H at 4 bohr from a hard wall, m = 1: a lower bound from the local energy, built term by term

An electron is kept in z > 0 by a hard wall, and is at distance b from a nucleus B of charge 1, fixed on the z axis at z = 4. Its distance from B's mirror image A is a. E is the lowest level with angular momentum 1 about the z axis. In atomic units
  H = −∇²/2 + V, with V = −1/b.
A large variational calculation gives E ≈ −0.112404 (computed), and the continuum for this symmetry starts at 0. The task is to prove a lower bound without a basis set.

The configurations are 0 ≤ a − b ≤ 8 ≤ a + b. Let c = (a² + b² − 64)/(2ab), the cosine of the angle between the directions to A and B. The lowest state is unique and has no nodes beyond those that its symmetry forces, so it is χ times a function of a and b, where χ = x + iy. As ∇²χ = 0, ∇²(χf) = χΔf, where Δf = ∇²f + 2∇χ·∇f/χ. Then
  |∇a|² = 1, |∇b|² = 1, ∇a·∇b = c, Δa = 4/a, Δb = 4/b.

The local energy of φ = χ exp(−S) is
  W = Hφ/φ = V + ΔS/2 − |∇S|²/2.
For any state ψ of this form, integration by parts gives ⟨ψ|H − W|ψ⟩ = ∫|∇ψ − ψ∇φ/φ|²/2 ≥ 0, so E ≥ inf W (Barta's inequality). Here S must be finite inside the region. It may have cusps, but no kink across a surface, which would add a delta function to W. W is concave in the coefficients of S, so optimizing them is a convex problem with one constraint for each configuration, and only a few constraints are active. Adding a multiple of f to S changes W at the rate Δf/2 − ∇S·∇f. It can raise the best bound by at most its coefficient times the sum of these rates, weighted by the active constraints' Lagrange multipliers. Limits are for ε → 0⁺. Where W diverges, the constraint is that its leading coefficient is not negative, and the rates are those of that coefficient. The rates use the printed coefficients. Multipliers and optimized values are only computed. The multipliers add up to 1, apart from those where W diverges, and negligible ones are left out. “Proved” means that W ≥ the bound, with its denominators cleared, was verified rigorously for all configurations by Bernstein subdivision. Proved bounds are rounded down, and the gaps and their percentages come from the bounds and E as printed.

Start with S = αb + βa + γ ln(a² − b²), for which
  W = 2β/a + (2α − 1)/b − 2γa²/(a² − b²)² − 2γb²/(a² − b²)² + 4γabc/(a² − b²)² − (β + 2γa/(a² − b²))²/2 − (α − 2γb/(a² − b²))²/2 − c(α − 2γb/(a² − b²))(β + 2γa/(a² − b²)).
With γ = 0, β = 0 and α = 0.5, E ≥ −0.125 is proved, which leaves a gap of 0.013 to the computed E.
W is then constant, so every configuration is active.

Each new term comes from a scan of simple ones, with constants sized from the variational wave function. Every candidate in turn is added, with all the coefficients roughly optimized, and one is picked by how much of the gap it closes, with a penalty for a long Δf. The other candidates shown are sampled afterwards, favouring those that gain, but leaving out any that beat it or nearly tie. Pairs of the candidates shown are tried too, though some may be skipped. A pair is kept only if it looks clearly better than those tried that include the term picked and have no tiny coefficient. The search also tries dropping a term that it added earlier, or changing any constant in it. These tries are reported only when they are adopted.

Round 1. About 70 candidates are tried for a term δf, including these:
  f = ln(a + b), Δf = 4/(a(a + b)) + 4/(b(a + b)) − 2(1 + c)/(a + b)².
  f = b/(30 + a), Δf = 4/(b(30 + a)) − 4b/(a(30 + a)²) − 2c/(30 + a)² + 2b/(30 + a)³.
  f = a²/(100 + a²), Δf = 10/(100 + a²) − 18a²/(100 + a²)² + 8a⁴/(100 + a²)³.
  f = a²/(30 + a²), Δf = 60(150 + a²)/(30 + a²)³.
With all the coefficients optimized again:
  f | best δ | bound
  ln(a + b) | 0.46 | −0.1183
  b/(30 + a) | 6.0 | −0.1223
  a²/(100 + a²) | 0.63 | −0.1244
  a²/(30 + a²) | 0.47 | −0.1241
Keep ln(a + b), so that S = αb + βa + γ ln(a² − b²) + δ ln(a + b).
With δ = 0.46, γ = −0.48, β = 0.041 and α = 0.443, E ≥ −0.1184 is proved, which leaves a gap of 0.0060.
At the optimum, the active constraints are:
  (1) a = 8.65, b = 5.87: multiplier 0.77
  (2) a = 11.2, b = 3.2 (on the axis): multiplier 0.23
  (3) a = 8 + ε, b = ε (at B): εW → 2α + δ/4 − 1, multiplier 0.067
Constraint (2) lies on a = 8 + b, where
  W = (2α − 1)/b − 2γ(8 + b)²/(64 + 16b)² + 4γb(8 + b)/(64 + 16b)² − 2γb²/(64 + 16b)² + 2δ/(b(8 + 2b)) + 2δ/((8 + 2b)(8 + b)) − 2δ/(8 + 2b)² + 2β/(8 + b) − (α + β + 2γ(8 + b)/(64 + 16b) − 2γb/(64 + 16b) + 2δ/(8 + 2b))²/2.

Round 2. About 60 candidates are tried for a term ηf, including these:
  f = b²/(10 + b²), Δf = 20(50 + b²)/(10 + b²)³.
  f = ln(10 + (a − b)²), Δf = 8(a − b)/(a(10 + (a − b)²)) − 8(a − b)/(b(10 + (a − b)²)) + 4(1 − c)/(10 + (a − b)²) + 8(a − b)²(c − 1)/(10 + (a − b)²)².
  f = ln(50 + ab), Δf = 4a/(b(50 + ab)) + 4b/(a(50 + ab)) + 2c/(50 + ab) − a²/(50 + ab)² − b²/(50 + ab)² − 2abc/(50 + ab)².
  f = 1/a, Δf = −2/a³.
  f = ln(200 + ab), Δf = 4a/(b(200 + ab)) + 4b/(a(200 + ab)) + 2c/(200 + ab) − a²/(200 + ab)² − b²/(200 + ab)² − 2abc/(200 + ab)².
  f = ln(13 + a − b), Δf = 4/(a(13 + a − b)) − 4/(b(13 + a − b)) + 2(c − 1)/(13 + a − b)².
  f = (a − b)⁵, Δf = 20(a − b)⁴/a − 20(a − b)⁴/b + 40(1 − c)(a − b)³.
With all the coefficients optimized again:
  f | rates at (1), (2), (3) | weighted sum | best η | bound
  b²/(10 + b²) | −0.023, −0.0025, 0 | −0.018 | no gain (meaning under about 1% of what is left to gain)
  ln(10 + (a − b)²) | 0.10, −0.097, −0.43 | 0.026 | 0.22 | −0.1135
  ln(50 + ab) | −0.016, 0.0051, 0.32 | 0.010 | no gain
  1/a | 0.00034, 0.0031, 0 | 0.00097 | no gain
  ln(200 + ab) | −0.0047, 0.0051, 0.08 | 0.0029 | 3.1 | −0.1161
  ln(13 + a − b) | 0.017, −0.021, −0.095 | 0.0019 | 3.9 | −0.1129
  (a − b)⁵ | 330, −9100, −41000 | −4600 | −0.0000015 | −0.1153
Keep ln(13 + a − b), so that S = αb + βa + γ ln(a² − b²) + δ ln(a + b) + η ln(13 + a − b).
With η = 4, δ = 0.91, γ = −0.95, β = −0.1095 and α = 0.58, E ≥ −0.11295 is proved, which leaves a gap of 0.00055.
At the optimum, the active constraints are:
  (1) a = 10.35, b = 4.39: multiplier 0.79
  (2) a = 8.3, b = 6.5: multiplier 0.15
  (3) a = 7, b = 1 (between A and B): multiplier 0.06
Constraint (3) lies on a = 4 + 0.5ℓ, b = 4 − 0.5ℓ for some ℓ, where
  W = −γ(8 + ℓ)²/(128ℓ²) − γ(64 − ℓ²)/(64ℓ²) − γ(8 − ℓ)²/(128ℓ²) + 4η/((13 + ℓ)(8 + ℓ)) − 4η/((13 + ℓ)(8 − ℓ)) − 2η/(13 + ℓ)² + (8β + δ)/(2(8 + ℓ)) + (8α + δ − 4)/(2(8 − ℓ)) − (γ(8 + ℓ)/(8ℓ) + γ(8 − ℓ)/(8ℓ) − α + β + 2η/(13 + ℓ))²/2.

Round 3. About 55 candidates are tried for a term ζf, including these:
  f = a/(5 + b), Δf = 4/(a(5 + b)) − 4a/(b(5 + b)²) − 2c/(5 + b)² + 2a/(5 + b)³.
  f = a² − b², Δf = 0.
  f = ab/(a + b), Δf = −4(32ab − a⁴ − a³b − ab³ − b⁴)/(ab(a + b)³).
  f = ln(30 + (a − b)²), Δf = 8(a − b)/(a(30 + (a − b)²)) − 8(a − b)/(b(30 + (a − b)²)) + 4(1 − c)/(30 + (a − b)²) + 8(a − b)²(c − 1)/(30 + (a − b)²)².
  f = ln(11 − a + b), Δf = −4/(a(11 − a + b)) + 4/(b(11 − a + b)) + 2(c − 1)/(11 − a + b)².
  f = 1/(a + b), Δf = −4/(a(a + b)²) − 4/(b(a + b)²) + 4(1 + c)/(a + b)³.
With all the coefficients optimized again:
  f | rates at (1), (2), (3) | weighted sum | best ζ | bound
  a/(5 + b) | −0.00335, 0.0465, −0.0698 | 0.00014 | no gain
  a² − b² | −2.0, 8.8, 9.4 | 0.30 | no gain
  ab/(a + b) | −0.044, −0.087, 0.97 | 0.010 | no gain
  ln(30 + (a − b)²) | −0.0151, 0.0935, −0.104 | −0.0041 | −0.11 | −0.11254
  ln(11 − a + b) | 0.0033, −0.073, 0.029 | −0.0066 | −0.033 | −0.11273
  1/(a + b) | 0.0017, 0.0014, −0.036 | −0.00061 | −0.20 | −0.11286
Keep ln(30 + (a − b)²), so that S = αb + βa + γ ln(a² − b²) + δ ln(a + b) + η ln(13 + a − b) + ζ ln(30 + (a − b)²).
With ζ = −0.11, η = 4.29, δ = 0.957, γ = −0.9995, β = −0.0972 and α = 0.56687, E ≥ −0.112546 is proved, which leaves a gap of 0.00014.
At the optimum, the active constraints are:
  (1) a = 10.53, b = 4.23: multiplier 0.619
  (2) a = 8.8, b = 6: multiplier 0.33
  (3) a = 7.15, b = 0.85 (between A and B): multiplier 0.05
  (4) a = 7.3, b = 7: multiplier 0.001

Round 4. About 50 candidates are tried for a term κf, including these:
  f = (a − b)⁵.
  f = ln(500 + a² + b²), Δf = 4(2564 + 3a² + 3b²)/(500 + a² + b²)².
  f = 1/(a² + b²), Δf = −4(128 + a² + b²)/(a² + b²)³.
  f = b²/(30 + b²), Δf = 60(150 + b²)/(30 + b²)³.
  f = 1/(a + b).
  f = 1/a.
  f = ln(200 + ab).
With all the coefficients optimized again:
  f | rates at (1), (2), (3), (4) | weighted sum | best κ | bound
  (a − b)⁵ | 380, 340, 2800, 0.51 | 490 | 0.00000011 | −0.112496
  ln(500 + a² + b²) | −0.0023, 0.0011, 0.031, 0.0028 | 0.00049 | 0.12 | −0.112504
  1/(a² + b²) | 0.00041, 0.00035, −0.0053, 0.00032 | 0.00010 | no gain
  b²/(30 + b²) | −0.0072, −0.028, 0.12, −0.15 | −0.0078 | −0.0048 | −0.112523
  1/(a + b) | 0.0017, 0.0015, −0.041, 0.0013 | −0.00050 | −0.21 | −0.112472
  1/a | 0.0020, −0.000048, −0.014, −0.036 | 0.00049 | no gain
  ln(200 + ab) | −0.0012, −0.0049, 0.060, −0.0043 | 0.00064 | 0.14 | −0.112529
Keep 1/(a + b), so that S = αb + βa + γ ln(a² − b²) + δ ln(a + b) + η ln(13 + a − b) + ζ ln(30 + (a − b)²) + κ/(a + b).
With κ = −0.2, ζ = −0.11, η = 4.29, δ = 0.92, γ = −0.9995, β = −0.09557 and α = 0.56845, E ≥ −0.112474 is proved, which leaves a gap of 0.000070.
At the optimum, the active constraints are:
  (1) a = 11.9, b = 5.6: multiplier 0.5195
  (2) a = 8.35, b = 2.05: multiplier 0.24
  (3) a = 10.1, b = 7.3: multiplier 0.13
  (4) a = 6.6, b = 3.8: multiplier 0.11
  (5) a = 5.3, b = 5: multiplier 0.0005

Round 5. About 50 candidates are tried for a term νf, including these:
  f = (a − b)²/(10 + (a − b)²), Δf = 20(640 − 242a² + 484ab − 242b² − a⁴ + 4a³b − 6a²b² + 4ab³ − b⁴)/(ab(10 + a² − 2ab + b²)³).
  f = (a − b)⁵.
  f = a²/(300 + a²), Δf = 10/(300 + a²) − 18a²/(300 + a²)² + 8a⁴/(300 + a²)³.
  f = ln(a² + b²), Δf = 4(64 + 3a² + 3b²)/(a² + b²)².
With all the coefficients optimized again:
  f | rates at (1), (2), (3), (4), (5) | weighted sum | best ν | bound
  (a − b)²/(10 + (a − b)²) | −0.0075, −0.029, 0.027, 0.078, 0.70 | 0.0016 | 0.0060 | −0.112468
  (a − b)⁵ | 250, 980, 250, 720, 0.98 | 480 | 0.00000011 | −0.112423
  a²/(300 + a²) | −0.0078, 0.0059, −0.00053, 0.021, 0.13 | −0.00033 | no gain
  ln(a² + b²) | −0.0427, 0.0558, −0.0345, 0.116, 0.133 | −0.00045 | no gain
Keep (a − b)⁵, so that S = αb + βa + γ ln(a² − b²) + δ ln(a + b) + η ln(13 + a − b) + ζ ln(30 + (a − b)²) + κ/(a + b) + ν(a − b)⁵.
With ν = 0.00000011, κ = −0.21, ζ = −0.09, η = 4.379, δ = 0.9164, γ = −0.99788, β = −0.104794 and α = 0.577713, E ≥ −0.1124234 is proved, which leaves a gap of 0.000019.

In all, S = 0.577713b − 0.104794a − 0.99788 ln(a² − b²) + 0.9164 ln(a + b) + 4.379 ln(13 + a − b) − 0.09 ln(30 + (a − b)²) − 0.21/(a + b) + 0.00000011(a − b)⁵
gives E ≥ −0.1124234. The gap is 0.15% of the first one, and 0.017% of the binding energy. Optimized, all the terms give −0.1124231, and leaving out one that was added earlier would give:
  without ln(a + b): −0.1188
  without ln(13 + a − b): −0.1148
  without ln(30 + (a − b)²): −0.11263
  without 1/(a + b): −0.112496